Spectral gap of wires joined as a Möbius ladder

The wires are AB, AH, BC, BF, CD, CG, EF of length 1; AE, DE, DH, FG, GH of length 2. The Hamiltonian is −d²/dx², with ψ continuous and outgoing slopes that add up to zero at each vertex, so λ₁ = 0. Bound the gap λ₂. How far does it rise when two vertices are merged?

Bounds are rounded outwards (lower ones down, upper ones up). Percentages and ratios come from the printed bounds.

No single cut disconnects the graph, so rearrangement compares it with a ring of the same length 17: λ₂ ≥ 4π²/289 ≥ 0.136.

From above, take ψ linear on each wire, with A = 2, B = 3, C = −4, D = −3, E = 12, F = 8, G = −8, H = −9.

wire | ℓ | ∫ψ′² | ∫ψ | ∫ψ²
AB | 1 | 1 | 5/2 | 19/3
AE | 2 | 50 | 14 | 344/3
AH | 1 | 121 | −7/2 | 67/3
BC | 1 | 49 | −1/2 | 13/3
BF | 1 | 25 | 11/2 | 97/3
CD | 1 | 1 | −7/2 | 37/3
CG | 1 | 16 | −6 | 112/3
DE | 2 | 225/2 | 9 | 78
DH | 2 | 18 | −12 | 78
EF | 1 | 16 | 10 | 304/3
FG | 2 | 128 | 0 | 128/3
GH | 2 | 1/2 | −17 | 434/3
all | 17 | 538 | −3/2 | 2023/3

With its mean removed, λ₂ ≤ 538/(2023/3 − (−3/2)²/17) = 109752/137537 ≤ 0.7980.

On all such functions, ∫ψ′² − 0.78∫ψ² has the diagonal (1.46, 2.22, 2.22, 0.7, 0.7, 1.46, 0.7, 0.7) and the off-diagonals −1.13 for ℓ = 1 and −0.76 for ℓ = 2. Of its pivots 1.46, 1.35, 1.27, −0.305, 4.58, 1.75, 0.293, 0.129, one is negative, so these functions' gap exceeds 0.78. The rest of a general ψ vanishes at the vertices, adds its energy without a cross term, and costs at least π²/4. By Cauchy–Schwarz, 1/λ₂ ≤ 1/0.78 + 4/π², so λ₂ ≥ 0.5926. Dividing the wires into equal elements, the same two arguments give:

length | nodes | lower | upper | width/upper | time
1 | 13 | 0.660 | 0.709 | 6.9% | 1 ms
1/2 | 30 | 0.667 | 0.680 | 1.9% | 2 ms
1/4 | 64 | 0.6695 | 0.6724 | 0.43% | 3 ms
1/8 | 132 | 0.66992 | 0.67064 | 0.11% | 9 ms

On a wire of length ℓ, a solution of energy k² is fixed by its end values, which allows an exact count. The number of levels below k² is Σ⌊kℓ/π⌋ plus the number of negative Gaussian pivots of the vertex matrix with diagonal Σ cot kℓ and off-diagonals −1/sin kℓ.

Here every kℓ is below π, so only the pivots count.

k | pivots, A to H | count
0.81856 | 1.81, 1.77, 1.75, −0.271, 7.63, 2.03, 0.246, 0.00016 | 1
0.81857 | 1.81, 1.77, 1.75, −0.271, 7.63, 2.03, 0.246, −0.00010 | 2

The count alone gives 0.670040 ≤ λ₂ ≤ 0.670057, and its lower bound is 4.9 times the first one.

Merging is one constraint, so the new gap lies between λ₂ and λ₃. The same count gives λ₃ ≤ 0.7468, and is repeated for seven of the 28 pairs, starting where the trial ψ differs most.

merged | trial ψ at its vertices | new λ₂ ≥ | new λ₂ ≤ | change of midpoint
E with H | 12, −9 | 0.73982 | 0.73983 | +10%
F with G | 8, −8 | 0.74667 | 0.74668 | +11%
A with H | 2, −9 | 0.73240 | 0.73241 | +9.3%
A with G | 2, −8 | 0.69649 | 0.69650 | +3.9%
A with F | 2, 8 | 0.67508 | 0.67509 | +0.75%
B with F | 3, 8 | 0.68327 | 0.68328 | +2.0%
E with F | 12, 8 | 0.68538 | 0.68539 | +2.3%

Among these, the largest rise is 11%, for F with G.